Replacing the long-range repulsion in a C₁₁H₁₁ radical with one hexagon by a short-range lower bound

The molecule is C₁₁H₁₁, with the SMILES [CH2]C1=CC(C=C)=CC(=C)C1=C. Its 11 carbons, numbered in that order, have one π orbital each, and the 11 bonds are 1–2–3–4–5–6, 7–8–9, 10–11, 2–10, 4–7 and 8–10. The Hamiltonian is H = −t Σ hᵢⱼ + U Σ nᵢ↑nᵢ↓ + Σ Vᵢⱼ(nᵢ − 1)(nⱼ − 1), where hᵢⱼ = Σσ (c†ᵢσ cⱼσ + h.c.) hops along a bond. Here t = 2.4 eV and U = 11.26 eV. The geometry is idealized as flat, with bonds of 1.4 Å, regular rings, radial bonds from the rings and 120° angles in the chains; 7–4–5–6 is trans. The last sum has each pair of atoms once. At r Å apart, Vᵢⱼ is Ohno's form U/√(1 + (Ur/14.4)²) rounded to 0.01 eV, which at the shortest distances gives 7.59 eV at 1.40 Å, 5.25 eV at 2.425 Å and 4.68 eV at 2.80 Å.

E₀ is the lowest energy of this finite Pariser–Parr–Pople model with 11 π electrons. How much of the repulsion can a short-range model keep, while staying below it as an operator?

Bounds are rounded outwards (lower ones down, upper ones up), and the uniform repulsion W is rounded down. Errors come from the printed numbers.

Up to one-body terms the repulsion is ½Σᵢⱼ Vᵢⱼnᵢnⱼ, with Vᵢᵢ = U. Some of its rows are:
atom 1: 11.26, 7.59, 5.25, 3.67, 2.87, 2.77, 3.28, 3.67, 2.87, 5.25, 4.68
atom 2: 7.59, 11.26, 7.59, 5.25, 3.67, 3.28, 4.68, 5.25, 3.67, 7.59, 5.25
atom 3: 5.25, 7.59, 11.26, 7.59, 5.25, 4.68, 5.25, 4.68, 3.28, 5.25, 3.67
atom 4: 3.67, 5.25, 7.59, 11.26, 7.59, 5.25, 7.59, 5.25, 3.67, 4.68, 3.28
atom 5: 2.87, 3.67, 5.25, 7.59, 11.26, 7.59, 5.25, 3.67, 2.87, 3.28, 2.51
atom 6: 2.77, 3.28, 4.68, 5.25, 7.59, 11.26, 3.67, 2.87, 2.31, 2.77, 2.20

Put xᵢ = nᵢ − 1, so that Σxᵢ = 0; all eigenvalues below are on such neutral vectors. If V − W is positive semidefinite on them, dropping ½x·(V − W)x can only lower the energy. This is Onsager's argument, and it leaves the repulsion W and a one-body potential. The simpler model's ground state, tried in the full H, also gives an upper bound. A uniform on-site W can be as large as V's least eigenvalue, 1.641 eV, whose charge pattern is (0.12, −0.43, 0.32, −0.36, 0.13, −0.08, 0.29, −0.42, 0.11, 0.49, −0.17). With W = 1.64 eV, the dropped term's mean in H's numerical ground state is spread over V's eigenvectors as follows.

eigenvalue v | ⟨x²⟩ along it | ½(v − 1.64)⟨x²⟩
1.641 | 0.7071 | 0.0004
2.175 | 0.6223 | 0.166
2.494 | 0.5743 | 0.245
3.452 | 0.5475 | 0.496
4.554 | 0.4382 | 0.638
5.048 | 0.3438 | 0.586
6.411 | 0.2118 | 0.505
8.812 | 0.1616 | 0.579
12.950 | 0.0995 | 0.563
17.103 | 0.0620 | 0.479

A small semidefinite program then chooses, for each of three ranges, a W that is positive semidefinite on neutral vectors and makes that mean nearly least, and V − W ⪰ 0 is checked exactly after rounding. The longest-ranged W is not shown. The table has each entry where some W isn't 0.

atom or pair | V | W on-site | W up to one bond
1 | 11.26 | 5.54 | 5.62
2 | 11.26 | 0.15 | 4.09
3 | 11.26 | 3.14 | 4.37
4 | 11.26 | 0.13 | 4.21
5 | 11.26 | 2.90 | 3.68
6 | 11.26 | 2.89 | 5.64
7 | 11.26 | 3.88 | 4.28
8 | 11.26 | 0.20 | 3.63
9 | 11.26 | 5.66 | 4.99
10 | 11.26 | 1.44 | 4.76
11 | 11.26 | 2.89 | 5.14
1–2 | 7.59 | 0 | 1.63
2–3 | 7.59 | 0 | 1.27
2–10 | 7.59 | 0 | 1.33
3–4 | 7.59 | 0 | 1.44
4–5 | 7.59 | 0 | 1.03
4–7 | 7.59 | 0 | 1.50
5–6 | 7.59 | 0 | 1.42
7–8 | 7.59 | 0 | 1.23
8–9 | 7.59 | 0 | 1.08
8–10 | 7.59 | 0 | 1.32
10–11 | 7.59 | 0 | 1.81

Each interacting model's energy is certified by Barta's inequality in Lieb's cone of spin-reflection-positive states, in about 3.8 s. The best determinant found gives −21.295 eV, which is 1.419 eV above the last row's upper bound. Errors are measured from that bound, as shares of this correlation energy.

W | largest eigenvalue of V − W | dropped term's mean in H's state | Σ⟨nᵢ↑nᵢ↓⟩ in the simpler model | E₀ ≥ | E₀ ≤ | lower bound's error
none (Hartree) | 17.10 | 7.349 | 2.69 | −31.965 | −20.397 | 652%
uniform on-site | 15.46 | 4.257 | 2.36 | −27.828 | −21.587 | 360%
on-site | 14.79 | 2.933 | 2.11 | −26.155 | −22.065 | 242%
up to one bond | 10.44 | 1.360 | 2.02 | −24.202 | −22.560 | 105%
up to two bonds | 9.34 | 0.704 | 1.95 | −23.473 | −22.650 | 53%
all of V | 0.00 | 0.000 | 1.88 | −22.715 | −22.714 | –

Cutting V off in the fluctuations x, while keeping the one-body potential, isn't safe. Taking U alone or U and the bonds' Vᵢⱼ as W leaves least eigenvalues of −9.62 and −10.79 eV in V − W, and gives energies of about −13.138 and −28.667 eV, the first of which is above E₀.